First hole band in a continuum model of twisted bilayer WSe₂ at 1.5°, with a 5 meV bias

Take a moiré period of 12.7 nm and a mass of 0.43 mₑ, rounded so that a wave p = (h, j), in reciprocal vectors 60° apart, costs 29|p|² = 29(h² + hj + j²) meV. Summing over g = (1, 0), (−1, 1), (0, −1), and with illustrative couplings, one valley's holes see −22 Σ cos(g·r + 50°) + 2.5 in layer 1 and −22 Σ cos(g·r − 50°) − 2.5 in layer 2. Tunnelling out of layer 2 multiplies by −24 Σ exp(iq·r), over q = (−1/3, −1/3), (2/3, −1/3), (−1/3, 2/3). Bloch vector k has p = k + G + K in layer 1 and k + G − K in layer 2, with K = (1/3, 1/3). G is any reciprocal vector. With bands E₁(k) ≤ E₂(k) ≤ …, bound the first one's width W and the gap Δ = min E₂ − max E₁, and test whether the band is topological.

Bounds not marked as approximate are rounded outwards (lower ones down, upper ones up), scaled squared distances up and margins down. Percentages and bounds on W and Δ come from the printed numbers.

The potential is at least −45 and the tunnelling at most 72 in norm, so H ≥ 29|p|² − 117. Using that on the waves beyond a cutoff, in the Schur complement, gives a lower matrix to set against Ritz's. At Γ and ±K, combine each wave with its turns by 120°, which takes (1, 0) to (−1, 1), and by 240°, weighted by 1, ωᵐ and ω²ᵐ, with ω = exp(2πi/3). H conserves this rotation index m, and the waves with |p|² ≤ 1/3 give these small matrices:

k | m | layer: diagonal entry | size of coupling | lowest level ≤ | with more waves
Γ | 0 | 1: 29/3 + 2.5 − 22 cos 50° ≈ −1.9747; 2: 29/3 − 2.5 − 22 cos 50° ≈ −6.9747 | 48 | −52.539 | [−73.524, −73.523]
Γ | 1 | 1: 29/3 + 2.5 − 22 cos 170° ≈ 33.832; 2: 29/3 − 2.5 − 22 cos 170° ≈ 28.832 | 24 | 7.203 | [−36.935, −36.934]
Γ | 2 | 1: 29/3 + 2.5 − 22 cos 290° ≈ 4.642; 2: 29/3 − 2.5 − 22 cos 290° ≈ −0.358 | 24 | −21.987 | [−38.345, −38.344]
K | 0 | 1: 29/3 + 2.5 − 22 cos 50° ≈ −1.975; 2: −2.5 | 24√3 | −43.807 | [−73.683, −73.682]
K | 1 | 1: 29/3 + 2.5 − 22 cos 290° ≈ 4.6422 | – | 4.643 | [−36.295, −36.294]
K | 2 | 1: 29/3 + 2.5 − 22 cos 170° ≈ 33.8324 | – | 33.833 | [−36.030, −36.029]
−K | 0 | 1: 2.5; 2: 29/3 − 2.5 − 22 cos 50° ≈ −6.975 | 24√3 | −44.075 | [−73.663, −73.662]
−K | 1 | 2: 29/3 − 2.5 − 22 cos 290° ≈ −0.3578 | – | −0.357 | [−36.644, −36.643]
−K | 2 | 2: 29/3 − 2.5 − 22 cos 170° ≈ 28.8324 | – | 28.833 | [−36.124, −36.123]

In the whole zone |k| ≤ 1/√3, and one lower matrix serves for all levels below −35 if the omitted waves lie higher:

waves | omitted waves at least | upper − lower for E₁ and E₂ at the corners
24 | 29(√(13/3) − 1/√3)² − 117 ≈ −51 | no bound
42 | 29(√(19/3) − 1/√3)² − 117 ≈ −8 | up to about 8.8
72 | 29(√(31/3) − 1/√3)² − 117 ≈ 85 | up to about 0.068
108 | 29(√(49/3) − 1/√3)² − 117 ≈ 231 | up to about 0.00067
180 | 29(√(76/3) − 1/√3)² − 117 ≈ 459 | up to about 2.9×10⁻⁷

The rotations and a mirror with complex conjugation leave 1/6 of the zone, a triangle with corners Γ = (0, 0), K′ = (2/3, −1/3) and K = (1/3, 1/3) (K′ is equivalent to −K). Cut it into cells, and let μ ≤ E₁ be the lower matrix's least eigenvalue. For any point c, μ − 29|k − c|² is concave in k, so its least value at the corners bounds the whole cell. With rounded entries, four triangles give E₁ ≥ −75.490:

corners | μ there | c | 29 × squared distance to c | least difference
Γ, (1/3, −1/6), (1/6, 1/6) | −73.524, −73.604, −73.611 | (0.17, 0) | 0.839, 0.790, 0.790 | −74.401
(1/6, 1/6), (1/3, −1/6), K | −73.611, −73.604, −73.683 | (0.33, 0.09) | 0.581, 1.886, 1.741 | −75.490
(1/3, −1/6), (1/2, 0), K | −73.604, −73.657, −73.683 | (0.33, 0.09) | 1.886, 0.630, 1.741 | −75.490
(1/3, −1/6), K′, (1/2, 0) | −73.604, −73.663, −73.657 | (0.5, −0.17) | 0.790, 0.790, 0.839 | −74.496

From above, freeze each cell's lowest state at its centre. Its energy is convex in k, so the corners prove E₁ ≤ −71.688:

corners | frozen state's energy there
Γ, (1/3, −1/6), (1/6, 1/6) | −72.690, −72.779, −72.783
(1/6, 1/6), (1/3, −1/6), K | −73.342, −71.688, −71.840
(1/3, −1/6), (1/2, 0), K | −71.718, −73.395, −71.811
(1/3, −1/6), K′, (1/2, 0) | −72.816, −72.867, −72.848

E₂ is bounded from below like E₁, after adding to the lower matrix a large multiple of the projector on the centre's lowest state, which has rank one. Conversely, E₁ ≤ −73.68270 at K, E₁ ≥ −73.52347 at Γ and E₂ ≤ −38.34405 at Γ, so Δ ≤ 35.17942 and W ≥ 0.15923. The slack is the distance to that, as a share of it. Now bisect the worst cell repeatedly, each half keeping its parent's bound if that is better. Here the corner values and distances aren't rounded.

triangles, at most | min E₁ ≥ | max E₁ ≤ | min E₂ ≥ | W ≤ | slack | time
4 | −75.456 | −71.688 | −40.423 | 3.768 | 2266% | 0.7 s
16 | −74.117 | −73.060 | −38.380 | 1.057 | 564% | 3.2 s
64 | −73.763 | −73.452 | −38.345 | 0.311 | 95% | 13 s
256 | −73.6839 | −73.5233 | −38.3441 | 0.1606 | 0.86% | 33 s
1024 | −73.68271 | −73.52336 | −38.34406 | 0.15935 | 0.075% | 94 s

So 0.15923 ≤ W ≤ 0.15935 and 35.17930 ≤ Δ ≤ 35.17942 meV. The band is isolated, with Δ/W ≥ 220, and has m = 0, 0 and 0 at Γ, K and −K. Up to sign, their sum is the Chern number modulo 3, so that is a multiple of 3, perhaps zero.

As the bias (half of which is added to layer 1, and half taken from the last layer) varies from its 5 meV, these are the lowest state's m and the least margin by which it lies below the next:

bias | Γ | K | −K
0 | 0, by 35 | 0, by 37 | 0, by 37
5 | 0, by 35 | 0, by 37 | 0, by 37
15 | 0, by 34 | 0, by 37 | 0, by 36
40 | 0, by 33 | 0, by 37 | 0, by 34
80 | 0, by 30 | 0, by 36 | 0, by 30